The dipole moment μ_z of 2-cyclopentenone from density matrices under an energy cap

2-Cyclopentenone, C₅H₆O, has the SMILES O=C1C=CCC1, whose order numbers its heavy atoms. Its heavy atoms are held planar, with these (x, y, z) in Å and their images under x → −x: O1 (0, −2.54, −0.08), C2 (0, −1.33, 0.04), C3 (0, −0.56, 1.31), C4 (0, 0.76, 1.05), C5 (0, 1.08, −0.43), C6 (0, −0.31, −1.11), H on C5 (0.88, 1.68, −0.70), H on C6 (−0.88, −0.48, −1.74). The other hydrogens lie on the outer bisectors, with C–H = 1.09 Å. π means odd in x. Ĥ is the Coulomb Hamiltonian of 8 π electrons (36 more are frozen) in 8 orbitals: π₁² π₂² π₃² π₄² of Hartree–Fock (RHF) in cc-pVDZ, and the 4 virtual π combinations closest to the STO-3G space. Its rounded integrals define a finite-basis problem, not the continuum one. Energies are in mEh, with totals counted from E(RHF) = −267.704 Eh. The Fock levels are π₁ −645 (35% on H), π₂ −544 (32% on H), π₃ −496 (32% on O1), π₄ −377 (42% on C3), π₅ 186 (36% on C4), π₆ 344 (34% on C3), π₇ 562 (49% on H) and π₈ 728 (45% on H). Percentages are uncertified weights of orbitals on atoms (all H together) and, below, of vectors in excitations i → a of the RHF determinant (only the largest are listed).

ψ is the lowest of 1764 ¹A′ states (in Cs), and A is the dipole moment μ_z, Σqz over all charges q, about the centre of nuclear charge (in D). Operators are projected on these states. Enclose ⟨A⟩ in ψ by semidefinite programs over the 1108 elements of the one- and two-electron density matrices, given the electron number N, the spin S and an upper bound U on the energy. Bounds are rounded outwards. Widths are taken from the printed bounds; other table entries, intermediate steps and diagnostics use unrounded values.

The one-electron matrix of A has the rounded eigenvalues −5.92, −4.71, 0.22, 0.78, 2.35, 3.89, 5.45, 9.07, and the frozen electrons add −11.11. Filling the unrounded ones from either end with 4 pairs gives A₋ = −30.4 ≤ A ≤ A₊ = 30.5. Shell by shell, RHF gives −11.108 (frozen electrons) + 2×4.047 (π₁) + 2×2.895 (π₂) + 2×2.354 (π₃) − 2×3.633 (π₄) ≈ 0.22. Every state has ⟨O†O⟩ ≥ 0 for O ~ aa (D), a†a† (Q) and a†a (G), and ⟨O†O + OO†⟩ ≥ 0 for aaa (T1). For O ~ a†a that keep its spin and spatial symmetry, the eigenstate ψ also obeys 28 Brillouin equations ⟨[Ĥ, O]⟩ = 0 (B) and, being the lowest, stability, ⟨[O†, [Ĥ, O]]⟩ ≥ 0 (St). So ⟨A⟩ lies between the extremes of A over all density matrices that pass these tests and have ⟨Ĥ⟩ ≤ U; no gap is needed. With U = −66.75, from full CI, verified dual solutions give these intervals, whose widths are in units of 0.0512, the distance from RHF's 0.2193 to the uncertified true 0.1681:
conditions | largest block | seconds | energy ≥ | ⟨A⟩ | width
D and occupations ≤ 2 | 36 | 1.7 | −2365 | [−27.5, 24.9] | 1000
DQ | 36 | 2.2 | −126 | [−2.5, 2.6] | 100
DQG | 64 | 3.9 | −70.1 | [−0.4, 0.8] | 23
DQG + B | 64 | 3.7 | −70.1 | [0.03, 0.29] | 5.1
DQG + T1 | 168 | 12 | −67.31 | [−0.06, 0.39] | 8.8
DQG + T1 + B | 168 | 11 | −67.31 | [0.127, 0.202] | 1.5

B removes 78% of the DQG width. It cannot raise the energy bound, since the relaxed set is closed under orbital rotations. T1 takes the distance from that bound to U from 3.35 to 0.56, for which a square-root law predicts a width of 1.2×√(0.56/3.35) ≈ 0.5; it is 0.45. Keeping occupations between 0 and 2, DQG + B gives [−0.15, 0.49] without D, [−0.10, 0.44] without Q and [−1.8, 1.4] without G.

On states of this N and S, with the squares O†O sorted by O's spin, the DQG certificates read, with rounded multipliers, A + 0.4 ⪰ 0.0836(U − Ĥ) + squares, whose mean in ψ includes 54% from singlet G, 21% from triplet G and 10% from singlet D; and 0.8 − A ⪰ 0.0838(U − Ĥ) + squares, whose mean in ψ includes 53% from singlet G, 22% from triplet G and 13% from singlet D. DQG's extreme one-electron density matrices (uncertified) differ most in:
element | of A | at the minimum | in ψ | at the maximum
π₄–π₆ | 1.36 | −0.052 | −0.016 | 0.049
π₂–π₅ | 1.2 | −0.078 | −0.015 | 0.011
π₃–π₆ | 1.07 | −0.021 | 0.020 | 0.057
π₃–π₅ | 0.52 | 0.001 | 0.029 | 0.060
The minimum has |⟨[Ĥ, O]⟩| = 62 for the rotation of π₂ into π₅, and a violated doublet T1 condition, led by a(π₄) a(π₆) a(π₅). The maximum has |⟨[Ĥ, O]⟩| = 65 for the rotation of π₄ into π₆, and a violated doublet T1 condition, led by a(π₃) a(π₆) a(π₄).

Looser caps give these intervals, beside the extremes over genuine states under the same cap:
cap U | all ¹A′ states (uncertified) | DQG | DQG + B | DQG + B + St
none | – | [−30.4, 30.5] | [−28.9, 29.5] | [−14.9, 14.3]
0 (RHF) | [−2.5, 2.8] | [−2.7, 3.0] | [−1.3, 1.4] | [−1.3, 1.4]
−63.6 (CISD) | [−0.4, 0.7] | [−0.7, 1.0] | [−0.04, 0.36] | [−0.04, 0.36]
−66.75 (full CI) | [0.146, 0.191] | [−0.4, 0.8] | [0.03, 0.29] | [0.03, 0.29]

Under the RHF and CISD caps, DQG + B gives a narrower interval than perfect knowledge of which density matrices belong to states would. With no cap, B and St leave 48% of DQG's interval, and B alone 96%. The RHF value, 0.2193, is first excluded by DQG + T1 + B, and that proves that correlation in this space lowers ⟨A⟩ by 0.017 to 0.093 D. ⟨A⟩ is positive, as DQG + B is the first to prove.